Exact dimer ground states of a spin-½ chain with two dimers per cell

Each cell n ∈ ℤ has spins aₙ, bₙ, cₙ and dₙ of length ½ (ħ = 1), in that order. With Tₙ = aₙ + bₙ and Uₙ = cₙ + dₙ,

H = D + λV, D = Σₙ [0.5 Tₙ² + Uₙ²], V = Σₙ [bₙ·Uₙ + cₙ₊₁·Uₙ].

Singlets on these dimers have energy 0. Bracket the range −λ₋ ≤ λ ≤ λ₊ in which no state is lower.

Bounds are rounded outwards (lower ones down, upper ones up), but values after ≈ are rounded to the nearest. Percentages come from the printed bounds.

If C is a spin, or a sum of spins, outside a dimer of total spin T, and has length at most ℓ, then −r T²/2 ≤ C·T ≤ ℓ T²/2, with r = 1 for ℓ = ½ and ℓ + 1 otherwise, the triplet being the worst case. H ≥ 0 as long as each dimer's term in D pays for its terms in λV.

For λ > 0, the terms of V, grouped by dimer, obey (bₙ + cₙ₊₁)·Uₙ ≥ −2 Uₙ²/2, so λ₊ ≥ 1. H is also the sum of the translates of

0.5 T₂² + 0.6 U₁² + 0.4 U₂² + λ[b₂·U₂ + c₂·U₁],

which on c₁…d₂ first turns negative at |λ| = 1.3205 for total spin 0, 1.3171 for 1 and 2.4742 for 2 (and no sooner for any other), so λ₊ ≥ 1.317.

Any state with ⟨λV⟩ < 0 wins once |λ| > ⟨D⟩/|⟨V⟩|. Trial states that gained little or nothing are left out. As a product state that repeats every two cells, couple b₁ + c₂ (spin 1) with d₁ to total spin ½, pointing down, so that, for example, ⟨b₁·d₁⟩ = −1/2, ⟨bᶻ₁⟩ = −1/3 and ⟨dᶻ₁⟩ = 1/6; likewise b₂ + c₃ with d₂, pointing up; point a₁ up and a₂ down. Per cell this has ⟨D⟩ = 79/36 and ⟨V⟩ = −11/9, so λ₊ ≤ 79/44 ≈ 1.7955. The best state of a finite run, with singlets elsewhere, gives λ₊ ≤ 1.6688 on a₁…d₂ (total spin 1) and 1.5539 on a₁…d₃ (1). Matrix-product states of bond dimension χ give λ₊ ≤ 2.1790/1.4294 ≤ 1.5245 (χ = 4), 1.7550/1.2133 ≤ 1.4465 (χ = 8) and 1.6502/1.1479 ≤ 1.4376 (χ = 16). The shares printed above for c₁…d₂ are rounded, so its optimized bound below is higher. Sharing each term among its copies in a cluster, equally or optimally, gives these lower bounds on λ₊:

best cluster tried of each length | equal shares | optimized | short of 1.4376 by | time
c₁…d₂ | 1.273 | 1.320 | 8.2% | 0.03 s
c₁…a₃ | 1.273 | 1.320 | 8.2% | 0.03 s
a₁…d₂ | 1.173 | 1.321 | 8.1% | 0.05 s
c₁…c₃ | 0.877 | 1.369 | 4.8% | 0.07 s
c₁…d₃ | 1.205 | 1.380 | 4.0% | 0.2 s
b₁…d₃ | 1.095 | 1.381 | 3.9% | 0.6 s
a₁…d₃ | 1.251 | 1.382 | 3.9% | 3 s

So 1.382 ≤ λ₊ ≤ 1.4376. The lower bound comes from the row a₁…d₃, and the upper from the state with χ = 16, by separate certificates that are not printed.

For λ < 0, the terms of −V, grouped by dimer, obey −(bₙ + cₙ₊₁)·Uₙ ≥ −Uₙ²/2, so λ₋ ≥ 2. H is also the sum of the translates of

0.5 T₂² + 0.55 U₁² + 0.45 U₂² + λ[b₂·U₂ + c₂·U₁],

which on c₁…d₂ first turns negative at |λ| = 5.1397 for total spin 0, 2.3263 for 1, 2.3024 for 2 and 3.0000 for 3, so λ₋ ≥ 2.302.

As a product state that repeats every cell, point a₁ up and b₁, c₁, d₁ down. Per cell this has ⟨D⟩ = 5/2 and ⟨V⟩ = 1, so λ₋ ≤ 5/2. Finite runs give λ₋ ≤ 2.4970 on a₁…d₃ (total spin 1). Matrix-product states give λ₋ ≤ 2.25452/0.96613 ≤ 2.3336 (χ = 4) and 2.21421/0.95211 ≤ 2.3256 (χ = 8). Clusters give these lower bounds on λ₋:

best cluster tried of each length | equal shares | optimized | short of 2.3256 by | time
c₁…d₂ | 2.220 | 2.302 | 1.0% | 0.02 s
c₁…a₃ | 2.220 | 2.302 | 1.0% | 0.03 s
a₁…d₂ | 1.831 | 2.306 | 0.84% | 0.04 s
c₁…c₃ | 1.542 | 2.312 | 0.58% | 0.07 s
c₁…d₃ | 1.862 | 2.315 | 0.46% | 0.1 s
c₁…a₄ | 1.862 | 2.315 | 0.46% | 0.5 s
a₁…d₃ | 2.0039 | 2.3167 | 0.38% | 3 s

So 2.3167 ≤ λ₋ ≤ 2.3256. The lower bound comes from the row a₁…d₃, and the upper from the state with χ = 8, by separate certificates that are not printed.